Ground-state energy of soft matter on a line with the flat-topped repulsion exp(−(r/3.45)³)

Identical classical particles lie on a line at mean density 1, with the pair energy v(r) = exp(−(r/3.45)³). They may coincide. Bound e₀, the infimum of the energy per particle e over all periodic configurations, with any cell and any number of particles in it.

Bounds are rounded outwards (lower ones down, upper ones up). Unless stated otherwise, gaps come from the printed bounds.

Poisson summation gives, for any smooth and rapidly falling radial h,
e = [ĥ(0) − h(0)]/2 + ½ Σ n (v − h)(r) + ½ Σ m ĥ(k),
where n is the mean number of partners at distance r, m ≥ 0 is the Bragg intensity at |k| > 0 (1 for each reciprocal vector of a lattice), and transforms use exp(−2πik·x). The first term is Cohn and Kumar's bound if h ≤ v and ĥ ≥ 0. Numerically v̂(0) = 6.1616, and v̂ dips to −0.35 at k = 0.21, so h = v isn't allowed. The evenly spaced crystal has its first Bragg shell at 1.000, and putting that at the dip would take (1.000/0.21) = 4.8 particles per site.

The best trial crystal from a wider scan, and four of its rivals, with each pair on a site costing v(0) = 1. Both v and e use the unrounded r, and e covers all shells, with the tail bounded.
crystal | per site | first three r (n) on other sites | v(r) | e, at most
evenly spaced | 5 | 5 (10), 10 (10), 15 (10) | 0.0476, 2.7×10⁻¹¹, <10⁻¹² | 2.2383
evenly spaced | 4 | 4 (8), 8 (8), 12 (8) | 0.210, 3.85×10⁻⁶, <10⁻¹² | 2.342
evenly spaced | 6 | 6 (12), 12 (12), 18 (12) | 0.00519, <10⁻¹², <10⁻¹² | 2.532
evenly spaced | 3 | 3 (6), 6 (6), 9 (6) | 0.518, 0.00519, 1.9×10⁻⁸ | 2.570
evenly spaced | 2 | 2 (4), 4 (4), 6 (4) | 0.823, 0.210, 0.00519 | 2.578
Thick alternating slabs of two crystals do better: evenly spaced with 5 per site (volume 0.98 per particle, e ≤ 2.28491) and evenly spaced with 4 per site (volume 1.14 per particle, e ≤ 1.89742). The lever rule gives them 7/8 and 1/8 of the particles, so e₀ ≤ 2.2365.

A certificate of degree 3. With x = 0.04πr² and y = πk²/0.04, the transform takes x, x², x³ times e⁻ˣ to 0.5 − y, 0.75 − 3y + y², 1.875 − 11.25y + 7.5y² − y³ times 0.04^(−1/2) e⁻ʸ. So
h = (0.9999 + 0.2133x + 0.1154x² − 0.05616x³) e⁻ˣ has
ĥ = 0.04^(−1/2) (1.0878 + 0.0723y − 0.3058y² + 0.05616y³) e⁻ʸ.
Interval arithmetic proves h ≤ v and ĥ ≥ 0. It's nearly tight at r = 0 (v = 1.000, h = 0.9999), r = 4.75 (v = 0.07354, h = 0.07351) and k = 0.21 (ĥ = 0.00050). With ĥ(0) = 5.4390 it gives e₀ ≥ 2.219.

Higher degrees, verified in the same way, with the best of five widths. Gaps are relative to the correlation energy, 0.8443, by which the upper bound undercuts the 3.0808 of uncorrelated particles. The shells (uncertified) are the first with a weight over 0.001 in the relaxed optimum, the cheapest n, m ≥ 0 that obey Poisson's formula to that degree. No configuration need have them.
degree | x/πr² | r (n) | k (m) | lower bound | gap | seconds (for that width)
3 | 0.04 | 0 (3.73), 4.746 (9.59) | 0.212 (2.03) | 2.2202 | 1.9% | 0.04
7 | 0.04 | 0 (3.76), 4.755 (9.51), 9.512 (9.52) | 0.21 (2), 0.421 (2) | 2.2243 | 1.4% | 0.07
15 | 0.03 | 0 (3.75), 4.755 (9.51), 9.51 (9.51) | 0.21 (2), 0.421 (2) | 2.2243 | 1.4% | 0.1
Degrees 27 and 41 gave no better verified bound. So 2.2243 ≤ e₀ ≤ 2.2365.

The gap, from unrounded values, shell by shell in the best trial state (within a slab, m is multiplied by its density):
crystal, per site | shell | n or m | share of gap
evenly spaced, 5 | r = 0 | 4 | under 0.1%
evenly spaced, 5 | r = 4.9 | 10 | 3.6%
evenly spaced, 5 | k = 0.204 | 2.04 | 14.3%
evenly spaced, 5 | k = 0.408 | 2.04 | 3.6%
evenly spaced, 4 | r = 0 | 3 | under 0.1%
evenly spaced, 4 | r = 4.56 | 8 | 1.4%
evenly spaced, 4 | k = 0.219 | 1.75 | 2.6%
evenly spaced, 4 | k = 0.439 | 1.75 | 0.3%
The density difference between the slabs, which is intensity near k = 0, supplies 56.2%. Farther shells supply 18.0%.

The last h also proves e₀ ≥ 2.7243ρ − 0.5 at every density ρ. If no two particles are closer than r₀, h ≤ v is only needed beyond it, and degree 41 gives e ≥ 2.2270 for r₀ = 0.1, e ≥ 2.2349 for r₀ = 0.2 and e ≥ 2.2476 for r₀ = 0.3. So no configuration that keeps all particles 0.3 apart can reach e₀.

The relaxed optimum ignores that particles are indivisible. Its shells, unrounded, give the count X in a random interval of length 9.5 the variance 0.047, but an integer with that mean has at least 0.25. Averaging (X − 9)(X − 10) ≥ 0 gives Yamada's condition Σ n γ(r) ≥ 81, where γ is the overlap of two such windows, which ends at r = 9.5. So h + λγ ≤ v adds 40.5λ to the bound. With λ ≈ 0.0020 and a new h of degree 15, 2.2244 ≤ e₀ ≤ 2.2365, which closes 0.82% of the gap. The first shells move to r (n) = 0 (3.77), 4.769 (9.53), 5.562 (0.0062), 9.447 (1.26).